A random-field ferromagnet on the honeycomb lattice, repeating every 24 sites

The infinite honeycomb lattice consists of the integer points (x, y) with x − y not divisible by 3, with metric R² = x² + xy + y². Spins σ = ±1 have H = −Σ J σσ′ − Σ η σ, with bonds on the pairs at R² = 1. The couplings have periods (4,4) and (−3,6). A cell's sites are a (1,0), b (0,1), c (2,1), d (0,2), e (1,2), f (3,2), g (−1,3), h (1,3), i (2,3), j (4,3), k (−1,4), l (0,4), m (2,4), n (3,4), o (−2,5), p (0,5), q (1,5), r (3,5), s (−1,6), t (1,6), u (2,6), v (0,7), w (2,7), x (1,8). Two letters name a bond, which may cross into the next cell. Unless listed, J = 1 and η = 0.

Sample 1: η = −1 on h, j, l, t; η = 1 on c, d, e, n, q, v; η = −2 on a, g; η = 2 on k, u; η = −3 on m, s; η = 3 on o, r.
Sample 2: η = −1 on h, r, u; η = 1 on p; η = −2 on d, g, k; η = 2 on a, f, m, q, t, v, x; η = −3 on c, o; η = 3 on b, l.
Sample 3: η = −1 on c, i; η = 1 on d, n, r; η = −2 on b, g, m, t; η = 2 on e, x; η = 3 on a, l, p, w.
Sample 4: η = −1 on j, u; η = 2 on d, v; η = −3 on e; η = 3 on b, c, h, p.

Bound each sample's ground-state energy per cell, E₀, over all configurations of the infinite lattice.

Per cell, E = −S + 2W, where S is the sum of the strengths |J| and |η|, and W is that sum over the broken (positive) terms. A path of bonds between opposite fields, written [a…b], must break a bond or an end's field. If such paths are weighted so that those through each term add to at most its strength, their total weight is at most W. Those tried here repeat no letter and have at most 6 terms.

Sample 1 has S = 66. Its shortest candidates have 3 terms ([ao], [cs], [dg], [eh], [gk], [jn], [jo], [kl], [mn], [mq], [qt], [tu], [tv]), and the best weights give W ≥ 10. Breaking ao, cs, dg, eh, gk, kl, mq, j, n, t in every cell (a single letter is a field) would pay for these, but gives [abd] no break. Allowing up to 4, 5 terms (35, 73 candidates) gives 11, 13.
The certificate puts weight 1 on [ao], [gk], [jo], [kl], [mn], [abr], [cvt], [deh], [ecs], [gwu], [qps], [mifv], [mqtu]. So E₀ ≥ −66 + 2·13 = −40.
Setting σ = −1 only on a, h, i, l, m, p, q, s, t breaks ab, ao, cs, eh, fi, kl, mn, tu, tv, g, j, q, so W = 13 and E₀ = −40. The shortest paths proved 77% of W. A ground state can break terms with spare strength only at zero density, and here these are as, bd, dg, fx, hi, hl, jn, jx, ko, lp, nr, ru, wx, o, r, s.

Sample 2 has S = 72. Its shortest candidates have 3 terms ([ao], [bd], [br], [cv], [hl], [kl], [tu]), and the best weights give W ≥ 7. Breaking ao, bd, br, cv, hl, kl, tu in every cell would pay for these, but gives [asc] no break. Allowing up to 4, 5 terms (30, 72 candidates) gives 10, 11.
The certificate puts weight 1 on [ao], [bd], [br], [cv], [kl], [tu], [asc], [fih], [gwx], [ojx], [cehl]. So E₀ ≥ −72 + 2·11 = −50.
Setting σ = −1 only on c, d, e, g, h, k, o breaks ao, bd, cs, cv, gw, hi, hl, jo, kl, r, u, so W = 11 and E₀ = −50. The shortest paths proved 64% of W.

Sample 3 has S = 65. Its shortest candidates have 3 terms ([ab], [bd], [br], [ce], [dg], [gw], [mn]), and the best weights give W ≥ 6. Breaking ab, br, ce, gw, mn, d in every cell would pay for these, but gives [asc] no break. Allowing up to 4, 5 terms (24, 51 candidates) gives 9, 10.
The certificate puts weight 1 on [ab], [br], [ce], [dg], [gw], [mn], [ehi], [mqp], [tuw], [tvfx]. So E₀ ≥ −65 + 2·10 = −45.
Setting σ = +1 on the whole cell breaks b, c, g, i, m, t, so W = 10 and E₀ = −45. The shortest paths proved 60% of W.

Sample 4 has S = 57. Its shortest candidates have 3 terms ([ce], [de], [eh]), and the best weights give W ≥ 3. Breaking ce, de, eh in every cell would pay for these, but gives [bru] no break. Allowing up to 4, 5 terms (7, 16 candidates) gives 4, 5.
The certificate puts weight 1 on [ce], [de], [eh], [utv], [brnj]. So E₀ ≥ −57 + 2·5 = −47.
Setting σ = +1 on the whole cell breaks e, j, u, so W = 5 and E₀ = −47. The shortest paths proved 60% of W.

All this took 0.1 s, with the cell's paths already listed.